Bounds on the magnetization curve of the spin-1 Heisenberg antiferromagnet on the stacked dice lattice, J = (1, 1/3, 2/3)

Spins 1 sit on the infinite stacked dice lattice (identical layers directly above each other). Its 3D cell has three sites (A, B1, B2), and B1(1,0,0) is B1 shifted by (1,0,0) cells. Each cell's nine bonds form three symmetry classes:
class 1, J₁ = 1: A–B1, A–B1(1,0,0), A–B1(0,1,0), A–B2, A–B2(−1,0,0), A–B2(0,−1,0) (in a layer, making sheets)
class 2, J₂ = 1/3: B1–B1(0,0,1), B2–B2(0,0,1) (between layers, making chains)
class 3, J₃ = 2/3: A–A(0,0,1) (between layers, making chains)
H = Σ J Sᵢ·Sⱼ − h Σ Sᶻᵢ counts each bond once, with ħ = 1. Bound the ground-state energy per site e at every h ≥ 0, and the field h* at which all spins become polarized.

Decimal bounds and ranges are rounded outwards (lower ends down, upper ends up). Gaps and the trial energy's size come from the rounded bounds.

Let c₁, c₂, c₃ be the mean of ⟨S·S⟩ over each class, and m that of ⟨Sᶻ⟩, which by site letter is m = (1/3)m(A) + (2/3)m(B). Then e = 2c₁ + (2/9)c₂ + (2/9)c₃ − hm. A piece with total spin T has Tᶻ ≤ T, so any rising line under its levels, plotted against T, is an operator inequality in Tᶻ. Averaged over the piece's symmetry copies, it holds for these means in any state. S₁, S₂, … are a piece's spins as listed, and a sum of spins shares its letter with its quantum number.

The bond A–B1 has levels −2, −1, 1 at T = 0, 1, 2, so c₁ ≥ max[−2, m(A) + m(B) − 2, 2m(A) + 2m(B) − 3].
The bond B1–B1(0,0,1) likewise gives c₂ ≥ max[−2, 2m(B) − 2, 4m(B) − 3].
The bond A–A(0,0,1) likewise gives c₃ ≥ max[−2, 2m(A) − 2, 4m(A) − 3].
(a) On the six-arm star {A, B1, B2, B1(1,0,0), B1(0,1,0), B2(−1,0,0), B2(0,−1,0)}, K = S₂+…+S₇ and T = S₁+K give S₁·K = (1/2)T(T+1) − (1/2)K(K+1) − 1. Its lowest level for each T is −2, −3, −4, −5, −6, −7, −1, 6 at T = 0, 1, 2, 3, 4, 5, 6, 7, and Tᶻ averages to m(A) + 6m(B). So
  6c₁ ≥ max[−7, 6m(A) + 36m(B) − 37, 7m(A) + 42m(B) − 43].
(b) On the square {A, A(1,0,0), B2, B1(1,0,0)} (opposite corners first), K = S₁+S₂, L = S₃+S₄ and T = K+L give K·L = (1/2)T(T+1) − (1/2)L(L+1) − (1/2)K(K+1). Its lowest level for each T is −6, −5, −3, 0, 4 at T = 0, 1, 2, 3, 4, and Tᶻ averages to 2m(A) + 2m(B). So
  4c₁ ≥ max[−6, 2m(A) + 2m(B) − 6, 4m(A) + 4m(B) − 7, 6m(A) + 6m(B) − 9, 8m(A) + 8m(B) − 12].
(c) On the eight-arm star {A, B1, B2, A(0,0,1), A(0,0,−1), B1(1,0,0), B1(0,1,0), B2(−1,0,0), B2(0,−1,0)}, K = S₂+…+S₉ and T = S₁+K give S₁·K = (1/2)T(T+1) − (1/2)K(K+1) − 1. Its lowest level for each T is −2, −3, −4, −5, −6, −7, −8, −9, −1, 8 at T = 0, 1, 2, 3, 4, 5, 6, 7, 8, 9, and Tᶻ averages to 3m(A) + 6m(B). So
  6c₁ + 2c₃ ≥ max[−9, 24m(A) + 48m(B) − 65, 27m(A) + 54m(B) − 73].

Minimizing e under these, with c₁ ≤ 1, c₂ ≤ 1, c₃ ≤ 1, |m(A)| ≤ 1 and |m(B)| ≤ 1, gives a broken line:
h | optimal c₁, c₂, c₃ | optimal m(A), m(B) | e ≥
0 to 2/3 | −7/6, −2, −1 | 1/2, 0 | −3 − (1/6)h
2/3 to 4/3 | −7/6, −11/6, −1 | 1/2, 1/12 | −80/27 − (2/9)h
4/3 to 8/3 | −7/6, −1, −1 | 1/12, 1/2 | −25/9 − (13/36)h
8/3 to 4 | −7/6, 8/15, −1 | −3/10, 53/60 | −329/135 − (22/45)h
4 to 22/3 | −127/150, 8/15, −49/25 | 1/50, 53/60 | −1357/675 − (134/225)h
22/3 to 314/33 | −3/4, 8/15, −53/30 | 7/60, 53/60 | −479/270 − (113/180)h
314/33 to 1093/111 | −1/6, 31/45, −16/15 | 7/15, 83/90 | −169/405 − (104/135)h
1093/111 to 1225/111 | −5/44, 23/33, −1 | 1/2, 61/66 | −175/594 − (155/198)h
1225/111 to 77/6 | 0, 5/7, −5/7 | 4/7, 13/14 | −(17/21)h
above 77/6 | 1, 1, 1 | 1, 1 | 22/9 − h
As e is concave in h, and its slope is at least −1, only the corners need proof, each by a positive combination of the inequalities. For example:
  h = 0: e = (2/9)c₂ + (4/3)c₁ + (2/9)(3c₁ + c₃) ≥ −4/9 − 14/9 − 1 = −3
  h = 22/3: e = (2/9)(c₂ − 4m(B)) + (2/9)(c₃ − 2m(A)) + (2/5)(c₁ − m(A) − 6m(B)) + (8/5)(c₁ − m(A) − m(B)) ≥ −2/3 − 4/9 − 37/15 − 14/5 = −287/45
  h = 77/6: e = (19/15)(c₁ − 2m(A) − 2m(B)) + (2/9)(c₂ − 4m(B)) + (2/9)(c₃ − 4m(A)) + (11/90)(6c₁ − 7m(A) − 42m(B)) ≥ −19/5 − 2/3 − 2/3 − 473/90 = −187/18

Trial states give upper bounds. In the cone state the spins have azimuth 0° at A, 180° at B1, 180° at B2, advancing by 0°, 0° and 180° per cell along the axes, and one polar angle θ. So e ≤ −(22/9) sin²θ + (22/9) cos²θ − h cos θ, which is least at cos θ = (9/88)h, up to 1.
State 1 has all spins up: c₁ = 1, c₂ = 1, c₃ = 1 and m = 1, so e ≤ 22/9 − h.

The pieces are added one at a time below. Gaps are relative to 2.444, the size of the trial energy at h = 0. The last column is what the inequalities allow once e is at most the trial energy, before that is rounded.
h | e ≥ from bonds | with (a) | with (b) | with (c) | e ≤ | gap | m over its saturated value
0 | −4.889 | −3.223 | −3.223 | −3.000 | −2.444 (cone) | 23% | ≤ 0.49
2 | −5.000 | −3.815 | −3.704 | −3.500 | −2.648 (cone) | 35% | ≤ 0.68
4 | −5.556 | −4.926 | −4.615 | −4.393 | −3.262 (cone) | 46% | 0.06 to 0.81
6 | −6.223 | −6.038 | −5.593 | −5.584 | −4.285 (cone) | 53% | 0.22 to 0.90
8 | −7.556 | −7.186 | −6.797 | −6.797 | −5.717 (cone) | 44% | 0.37 to 0.97
10 | −8.889 | −8.408 | −8.123 | −8.123 | −7.555 (state 1) | 23% | 0.52 to 1.00
12 | −10.223 | −9.741 | −9.715 | −9.715 | −9.555 (state 1) | 6.5% | 0.72 to 1.00

Above h = 77/6 the lower bound equals the polarized state's energy, so h* ≤ 77/6. The cone is lower than that state up to h = 88/9. Small tilts εu, with u = 7, −3, −3 on A, B1, B2 and reversed with each step along the third axis, do better. As Σ(uᵢ − uⱼ)² is 600, 72 and 196 by class, they change a cell's energy by ε²/2 times hΣSᵢuᵢ² − ΣJSᵢSⱼ(uᵢ − uⱼ)² = 67h − 2264/3, which is negative for h < 2264/201. So 11.263 ≤ h* ≤ 12.834.